Laser alignment of maleic anhydride at 50 GW/cm²

Treat maleic anhydride (SMILES O=C1C=CC(=O)O1) as a rigid rotor with polarizabilities 11.9, 7.58 and 4.86 Å³ along its principal axes of inertia a, b and c (B3LYP/def2-SVPD), in a linearly polarized, nonresonant laser. With no angular momentum about the polarization, a state is a function of the polarization's direction n = (x, y, z) in that frame. In GHz, with L = −i n×∇ on the unit sphere, rounded rotational constants, a coupling of 0.3163 per Å³·GW/cm² and an isotropic shift dropped,

H = 6.84 L_x² + 2.46 L_y² + 1.81 L_z² − 111x² − 43y².

Ignoring nuclear spin, bound the ground level E, the distance δ to the lowest level that is odd under n → −n, and the alignment ⟨x²⟩. All claims are about this model, not about experiment.

Bounds, including derived ones, are rounded outwards (lower ones down, upper ones up). Percentages come from the printed numbers.

Write X = x², Y = y² and Z = z², so that X + Y + Z = 1. Since ‖(iL_x − w·yz)ψ‖² ≥ 0, L_x² ≥ w(Z − Y) − w²YZ for any real w, and cyclically for the other axes. The choices w = (−0.74, 6.08, −5.65) give

6.84 L_x² ≥ −5.0616(Z − Y) − 3.745584YZ,
2.46 L_y² ≥ 14.9568(X − Z) − 90.937344ZX,
1.81 L_z² ≥ −10.2265(Y − X) − 57.779725XY,

so H ≥ U ≈ −85.817X − 48.165Y − 20.018Z − 3.746YZ − 90.937ZX − 57.78XY. A quadratic on a triangle is lowest at a corner, or at a stationary point of an edge or of the inside. The corners give −85.817, −48.165 and −20.018, and the stationary points −87.554 at (0.862, 0, 0.138) and −87.570 at (0.826, 0.174, 0). Hence E ≥ −87.57, where the potential alone gives −111.

The table shows what each square is worth, with the other w's optimized again. If the w's add to zero, U is the local energy of the exponential of a quadratic form, as in Barta's method. Slack is the distance to the best upper bound below, −85.624695594, relative to the zero-point energy 25.4.

choice | bound | slack
all three free | −87.57 | 7.7%
sum zero: (−0.55, 6.1, −5.55) | −87.59 | 7.7%
without 6.84 L_x² | −87.63 | 7.9%
without 2.46 L_y² | −98.2 | 50%
without 1.81 L_z² | −93.73 | 32%

Here the third free parameter gains almost nothing over Barta's form.

From above, |x|⁵ has ⟨x²⟩ = 11/13 and energy 4.27·25/9 − 111·11/13 − 43/13, so E ≤ −85.36, too high by 1.0% of the zero-point energy. To converge, keep the spherical harmonics of one parity up to degree J (Ritz's upper bound), and among the rest replace the potential by −111. That lowers H and leaves only degree J + 2 coupled, while higher degrees lie above 1.81(J + 4)(J + 5) − 111.

J (even, odd) | E | odd level | δ | time
0, 1 | [−111, −51] | [−103, −70] | [−52, 41] | 10 ms
2, 3 | [−94, −80] | [−87.6, −83.9] | [−8, 11] | 10 ms
4, 5 | [−85.93, −85.21] | [−85.66, −85.53] | [−0.45, 0.40] | 10 ms
6, 7 | [−85.629, −85.612] | [−85.6188, −85.6169] | [−0.007, 0.013] | 20 ms
8, 9 | [−85.62473, −85.62454] | [−85.618376, −85.618360] | [0.00616, 0.00637] | 30 ms
10, 11 | [−85.62469573, −85.62469474] | [−85.618373011, −85.618372949] | [0.0063217, 0.0063228] | 40 ms
12, 13 | [−85.624695601, −85.624695594] | [−85.618373005, −85.618373000] | [0.00632258, 0.00632261] | 70 ms

This passes the three squares at J = 4. Without the laser δ would be 4.27, so it is now 0.0015 of that. E is concave in the coefficient 111 of −x², with slope −⟨x²⟩. It is at least −84.78197 at 110 and −86.46838 at 112, and at most −85.62469 midway. So (−84.78197 + 85.62469)/1 ≤ ⟨x²⟩ ≤ (−85.62469 + 86.46838)/1, and the a axis of maleic anhydride has 0.84272 ≤ ⟨x²⟩ ≤ 0.84369. The last Ritz state has means (0.843, 0.082, 0.075) for (X, Y, Z), uncertified.

Gaps and ratios use the printed bounds unless stated. Intermediate decimals and uncertified values are each rounded from full precision.